Is there a gap in a four-state chain with the moves 01 ↔ 20 and 31 ↔ 32?

Each site of an infinite chain has the states |0⟩, |1⟩, |2⟩, |3⟩, and H = Σhᵢ, where hᵢ acts on 2 consecutive sites as P₁ + P₂ + (1/2)P₃, with orthogonal projectors on
P₁: 2|01⟩ − |20⟩
P₂: |31⟩ − |32⟩
P₃: |23⟩
Bound Δ, the infimum of the positive spectrum over all finite defects and domain walls between zero-energy states.

All bounds are rounded outwards (lower ones down, upper ones up). The percentage width comes from the printed bounds.

The moves conserve the counts N(1) + N(2) and N(3). Up to period 3, the repeating patterns on which no term acts are 0, 1, 2, 3, 03, 12, 003, 021, 033, 112 and 122.

Upper bounds. H maps a finite defect in such patterns only to other shapes and positions of it, and any positive level among these is at least Δ (z is the Bloch phase per step, tried at ±1). A search of thousands of defects for low levels gave these examples:
- …333 111… and …333 2 111… form a closed class, which stays in place. On it 2H = [[1,−1], [−1,1]]. Here there is 1 zero mode, and the next level is 1.
- …222 0 111… only hops, in steps of 1. On it 5H = 5 − 2z − 2z⁻¹. At z = 1 this is 1/5.
- …333 1 333… and …333 2 333… form a closed class, which stays in place. On it 2H = [[1,−1], [−1,2]]. Here the lowest level is (3 − √5)/4 ≤ 0.190984.

On 3 sites, h₁+h₂ splits the strings on which it acts into connected classes:
001 020 (and 9 more with this spectrum): [[4,−2], [−2,1]]/5, eigenvalues 0, 1
011 201 220: [[4,−2,0], [−2,5,−2], [0,−2,1]]/5, eigenvalues 0, 3/5, 7/5
023 (and 4 more with this spectrum): 1/2
231 232: [[2,−1], [−1,2]]/2, eigenvalues 1/2, 3/2
301 310 320: [[8,0,−4], [0,5,−5], [−4,−5,7]]/10, characteristic polynomial x(10x² − 20x + 9), eigenvalues 0, (10 − √10)/10, (10 + √10)/10
313 323: [[1,−1], [−1,2]]/2, characteristic polynomial 4x² − 6x + 1, eigenvalues (3 − √5)/4, (3 + √5)/4

A short certificate, checked exactly, is M = {h₁,h₂} + ΣᵢΣ_P aᵢ(P) g(P) Pᵢ ≥ 0, where h = Σg(P) P:
projector | g | a₁, a₂ | g − Σa
P₁ | 1 | 0.4, 0.42 | 0.18
P₂ | 1 | 0.81, 0.01 | 0.18
P₃ | 1/2 | 0.01, 0.31 | 0.18
The anticommutators have total weight 1 at distance 1, as in H², and farther terms commute and have products ≥ 0. So the translates of M add up to at most H² − 0.18H, and Δ ≥ 0.18. On each class of connected states on which a term acts, M is
001 020 (and 1 more with this spectrum): [[84,−42], [−42,21]]/250, eigenvalues 0, 21/50
010 200 (and 2 more with this spectrum): [[8,−4], [−4,2]]/25, eigenvalues 0, 2/5
011 201 220: [[80,−120,40], [−120,184,−62], [40,−62,21]]/250, characteristic polynomial x(6250x² − 7125x + 42), eigenvalues 0, 0.00593, 1.13
023 (and 2 more with this spectrum): 31/200
031 032 (and 2 more with this spectrum): [[1,−1], [−1,1]]/200, eigenvalues 0, 1/100
230 (and 1 more with this spectrum): 1/200
231 232: [[102,−101], [−101,102]]/200, eigenvalues 1/200, 203/200
301 310 320: [[336,200,−368], [200,405,−505], [−368,−505,689]]/1000, characteristic polynomial x(50000x² − 71500x + 10809), eigenvalues 0, 0.172, 1.26
311 321 (and 1 more with this spectrum): [[81,−81], [−81,81]]/200, eigenvalues 0, 81/100
313 323: [[81,−131], [−131,212]]/200, characteristic polynomial 40000x² − 58600x + 11, eigenvalues 0.000188, 1.46

Lower bounds. Let εₘ be the least nonzero level of m consecutive terms with open ends. Terms more than 1 apart commute, so their products are ≥ 0, and ‖h‖ ≤ 1. Squaring the block and adding its translates, as Knabe did, then gives Δ ≥ (mεₘ − 1)/(m − 1), which no length below makes positive. Gosset and Mozgunov's weights j(m + 1 − j) on the terms give (35/32)(ε₅ − 1/7) at m = 5. More flexibly, a semidefinite program makes Σᵢⱼhᵢhⱼ/(m − |i − j|) − γΣhᵢ/m + Y⊗1 − 1⊗Y ≥ 0 on the block, where Y acts on the excited states of m − 1 terms, within each class of strings that they connect. Over all translates Y cancels and only distant products are missing, so H² ≥ γH and Δ ≥ γ.
m | largest matrix | εₘ ≥ | in the class of | Gosset–Mozgunov | unknowns in Y | γ | seconds
2 | 3 | 0.1909 | 313 | none | 3 | 0.190982 | 0.06
3 | 5 | 0.1909 | 0313 | none | – | not run | 0.03
4 | 7 | 0.1909 | 00313 | none | – | not run | 0.1
5 | 10 | 0.1909 | 000313 | 0.0525 | – | not run | 0.3

What mattered at m = 2. Each version of that inequality is limited by a worst block state (uncertified), whose products at distance 0, 1, … add up to about the best γ, in units of its energy. With Y = 0 it has 38, 62% of its energy on successive terms, whereas Y forces equal shares.
version | % of its energy in the leading parts of h | products by distance | γ
Y = 0 | P₃: 62, P₂: 38 | 0.689, −0.970 | none
full | P₃: 72, P₂: 28 | 0.638, −0.447 | 0.190982

So 0.190982 ≤ Δ ≤ 0.190984, a width of 0.0010% of the upper bound.